Casimir inequalities for the spin-½ Heisenberg zigzag ladder with unequal legs

Each cell n ∈ ℤ has spins aₙ and bₙ of length ½ (ħ = 1), and

H = Σₙ [4 (aₙ·bₙ + bₙ·aₙ₊₁) + 8 aₙ·aₙ₊₁ + bₙ·bₙ₊₁].

Bound the ground-state energy per cell, e, in exact rationals by adding angular momenta.

Bounds and percentage ranges are rounded outwards (lower ends down, upper ends up), but a fraction's decimal after ≈ is rounded to the nearest. The gap and percentages come from the printed bounds.

Averaged over n, let x = ⟨aₙ·bₙ + bₙ·aₙ₊₁⟩/2, y = ⟨aₙ·aₙ₊₁⟩ and z = ⟨bₙ·bₙ₊₁⟩, so that e = 8x + 8y + z. A block here is two groups of spins, with one coupling inside each and one between them. The pairs in a group of total length A add up to [A(A + 1) − Σs(s + 1)]/2, and groups of lengths A ≥ B have a scalar product in [−B(A + 1), AB]. A block's lowest level, averaged over its images under the lattice's symmetries, is a linear inequality on the means, and a linear program combines these.

Single bonds give x ≥ −3/4, y ≥ −3/4 and z ≥ −3/4, so e ≥ −6 − 6 − 3/4 = −51/4 = −12.75.

Blocks of three spins:
- (a₁ + b₁ + a₂)² ≥ 3/4 (spin ½ or more) puts its three pairs' sum at or above (3/4 − 3×3/4)/2, so 2x + y ≥ −3/4 (the last optimum had −9/4).
- (b₁ + a₂ + b₂)² ≥ 3/4 (spin ½ or more) puts its three pairs' sum at or above (3/4 − 3×3/4)/2, so 2x + z ≥ −3/4 (was −9/4).
- a₂·(a₁ + a₃) ≥ −½×(1 + 1), so y ≥ −1/2 (was −3/4).
Then e = 3(2x + y) + (2x + z) + 5y ≥ −9/4 − 3/4 − 5/2 = −11/2 = −5.5. An optimal point is x = −1/8, y = −1/2, z = −1/2. Such blocks of four, five or six gain nothing in x, y and z alone.

Bring in the uncoupled p = ⟨aₙ·bₙ₊₁ + bₙ·aₙ₊₂⟩/2 and q = ⟨aₙ·aₙ₊₂⟩, which must cancel in the end:
- With a₁ + b₁ + b₂ + a₃ of length 0, 1 or 2, 4 a₂·(a₁ + b₁ + b₂ + a₃) + a₁·b₁ + a₁·b₂ + a₁·a₃ + b₁·b₂ + b₁·a₃ + b₂·a₃ is at least 0 − 3/2 = −3/2, −4 − 1/2 = −9/2 or −6 + 3/2 = −9/2, so 10x + 8y + z + 2p + q ≥ −9/2.
- With a₁ + b₁ of length 0 or 1, −2 a₃·(a₁ + b₁) + a₁·b₁ is at least 0 − 3/4 = −3/4 or −1 + 1/4 = −3/4, so x − 2p − 2q ≥ −3/4.
- (a₁ + a₂ + a₃)² ≥ 3/4 (spin ½ or more) puts its three pairs' sum at or above (3/4 − 3×3/4)/2, so 2y + q ≥ −3/4.
- b₂·(b₁ + b₃) ≥ −½×(1 + 1), so z ≥ −1/2.
Then e = (8/11)(10x + 8y + z + 2p + q) + (8/11)(x − 2p − 2q) + (8/11)y + (8/11)(2y + q) + (3/11)z ≥ −36/11 − 6/11 − 4/11 − 6/11 − 3/22 = −107/22 ≈ −4.8636. An optimal point is x = −1/22, y = −1/2, z = −1/2, p = 9/88, q = 1/4.

All two-group blocks of up to six among seven consecutive spins (ordered a₁, b₁, a₂, …), with 9 unknowns, stay at −107/22. The uncoupled p and q were picked with hindsight, by trying subsets of the means in this program's certificate.

From above, take products of blocks in which two groups at full length are coupled to their least total spin. The projection theorem gives the moments, and a bond between blocks has their product. Periods of 1, 2, 3 and 4 cells were searched.
- Single spins, repeated every two cells: point a₁, b₂ up and b₁, a₂ down. Then x = (−2×1/4 + 2×1/4)/4 = 0, y = −1/4 and z = −1/4, so e ≤ −9/4 = −2.25.
- Pairs, repeated every two cells: couple a₁ with a₂ to a singlet, so that ⟨a₁·a₂⟩ = −3/4; likewise b₁ with b₂. Then x = 0, y = (−3/4 + 0)/2 = −3/8 and z = (−3/4 + 0)/2 = −3/8, so e ≤ −27/8 = −3.375.
- Up to four spins, repeated every two cells: couple a₁ + b₂ (spin 1) with b₁ + a₂ (spin 1) to a singlet, so that, for example, ⟨a₁·b₁⟩ = −1/2. Then x = (−2×1/2 + 1/4 + 0)/4 = −3/16, y = (−1/2 + 0)/2 = −1/4 and z = (−1/2 + 0)/2 = −1/4, so e ≤ −15/4 = −3.75.

Numerically, weighted clusters of 13 spins certify e ≥ −4.371 (2 s for the best cluster tried), and a matrix-product state of bond dimension 32 certifies e ≤ −4.264 (0.6 s). The gap between the rational bounds −107/22 and −15/4 is 1.114, about 26% of |e| ≈ 4.264. By the numerical bounds, the rational lower bound's own error is 44 to 54% of that gap.

The matrix-product state has x = −0.1010, y = −0.3844, z = −0.3815, p = 0.0929 and q = 0.1277 (uncertified). Its excess over −107/22 is the sum of each inequality's slack times its multiplier:

inequality | slack | multiplier | product
10x + 8y + z + 2p + q ≥ −9/2 | 0.3468 | 8/11 | 0.2522
x − 2p − 2q ≥ −3/4 | 0.2078 | 8/11 | 0.1511
y ≥ −1/2 | 0.1156 | 8/11 | 0.0841
2y + q ≥ −3/4 | 0.1089 | 8/11 | 0.0792
z ≥ −1/2 | 0.1185 | 3/11 | 0.0323

These products, from the rounded means, add up to 0.5989.